Is there a gap in a qutrit chain with the moves 01 ↔ 10 and 11 ↔ 20?

Each site of an infinite chain has the states |0⟩, |1⟩, |2⟩, and H = Σhᵢ, where hᵢ acts on 2 consecutive sites as P₁ + 2P₂ + (1/2)P₃, with orthogonal projectors on
P₁: 2|01⟩ − |10⟩
P₂: |11⟩ − |20⟩
P₃: the span of |02⟩, |12⟩, |22⟩
Bound Δ, the infimum of the positive spectrum over all finite defects and domain walls between zero-energy states.

All bounds are rounded outwards (lower ones down, upper ones up). The percentage width comes from the printed bounds, as does the percentage after “at least”, which is rounded down.

The moves conserve the count N(1) + 2N(2). Up to period 3, the repeating pattern on which no term acts is 0.

Upper bounds. H maps a finite defect in such patterns only to other shapes and positions of it, and any positive level among these is at least Δ (z is the Bloch phase per step, tried at ±1). A search of hundreds of defects for low levels gave this example:
- …000 1 000… only hops, in steps of 1. On it 5H = 5 − 2z − 2z⁻¹. At z = 1 this is 1/5.

On 3 sites, h₁+h₂ splits the strings on which it acts into connected classes:
001 010 100: [[4,−2,0], [−2,5,−2], [0,−2,1]]/5, eigenvalues 0, 3/5, 7/5
002 (and 4 more with this spectrum): 1/2
011 020 101 110 200: [[18,−10,−4,0,0], [−10,15,0,0,0], [−4,0,10,−4,0], [0,0,−4,12,−10], [0,0,0,−10,10]]/10, characteristic polynomial 50x⁵ − 325x⁴ + 717x³ − 614x² + 169x − 1, eigenvalues 0.00605, 0.516, 1.08, 2.17, …
012 102: [[13,−4], [−4,7]]/10, eigenvalues 1/2, 3/2
022 (and 2 more with this spectrum): 1
111 120 201 210: [[20,−10,−10,0], [−10,15,0,0], [−10,0,18,−4], [0,0,−4,2]]/10, characteristic polynomial 10x⁴ − 55x³ + 82x² − 30x + 1, eigenvalues 0.0370, 0.484, 1.71, 3.27
112 202: [[3,−2], [−2,3]]/2, eigenvalues 1/2, 5/2
211 220: [[2,−2], [−2,3]]/2, characteristic polynomial 2x² − 5x + 1, eigenvalues (5 − √17)/4, (5 + √17)/4

A short certificate, checked exactly, is M = 0.15{h₁,h₂} + 0.85{h₂,h₃} + {h₁,h₃} + ΣᵢΣ_P aᵢ(P) g(P) Pᵢ ≥ 0, where h = Σg(P) P:
projector | g | a₁, a₂, a₃ | g − Σa
P₁ | 1 | 0.05, 0.4, 0.36 | 0.19
P₂ | 2 | 0.6, 1, 0.21 | 0.19
P₃ | 1/2 | 0.15, 0.15, 0.01 | 0.19
The anticommutators have total weight 1 at each distance up to 2, as in H², and farther terms commute and have products ≥ 0. So the translates of M add up to at most H² − 0.19H, and Δ ≥ 0.19.

Lower bounds. Let εₘ be the least nonzero level of m consecutive terms with open ends. Terms more than 1 apart commute, so their products are ≥ 0, and ‖h‖ ≤ 2. Squaring the block and adding its translates, as Knabe did, then gives Δ ≥ (mεₘ − 2)/(m − 1), which no length below makes positive. More flexibly, a semidefinite program makes Σᵢⱼhᵢhⱼ/(m − |i − j|) − γΣhᵢ/m + Y⊗1 − 1⊗Y ≥ 0 on the block, where Y acts on the excited states of m − 1 terms, within each class of strings that they connect. Over all translates Y cancels and only distant products are missing, so H² ≥ γH and Δ ≥ γ.
m | largest matrix | εₘ ≥ | in the class of | unknowns in Y | γ | seconds
2 | 5 | 0.00604 | 011 | 5 | fails (≈ −1.0) | 0.02
3 | 12 | 0.00628 | 0011 | 45 | 0.199999 | 0.08
4 | 30 | 0.00628 | 00011 | – | not run | 0.03
5 | 76 | 0.00627 | 000011 | – | not run | 0.07
6 | 196 | 0.00627 | 0000011 | – | not run | 0.2

What mattered at m = 3. Each version of that inequality is limited by a worst block state (uncertified), whose products at distance 0, 1, … add up to about the best γ, in units of its energy. With Y = 0 it has 52, 47, 1% of its energy on successive terms, whereas Y forces equal shares.
version | % of its energy in the leading parts of h | products by distance | γ
Y = 0 | P₂: 51, P₃: 28, P₁: 21 | 1.374, −1.959, 0.046 | none
no products beyond distance 1 | P₁: 100 | 1.000, −0.800 | 0.199999
full | P₁: 100 | 1.000, −0.800, ≈0 | 0.199999

So 0.199999 ≤ Δ ≤ 1/5, a width of under 0.001% of the upper bound. The level ε₆ ≤ 0.00628, with 68, 30, 2, <1, ≈0, ≈0% of its energy on successive terms, lies at least 96% below Δ: the ends put it inside the bulk gap.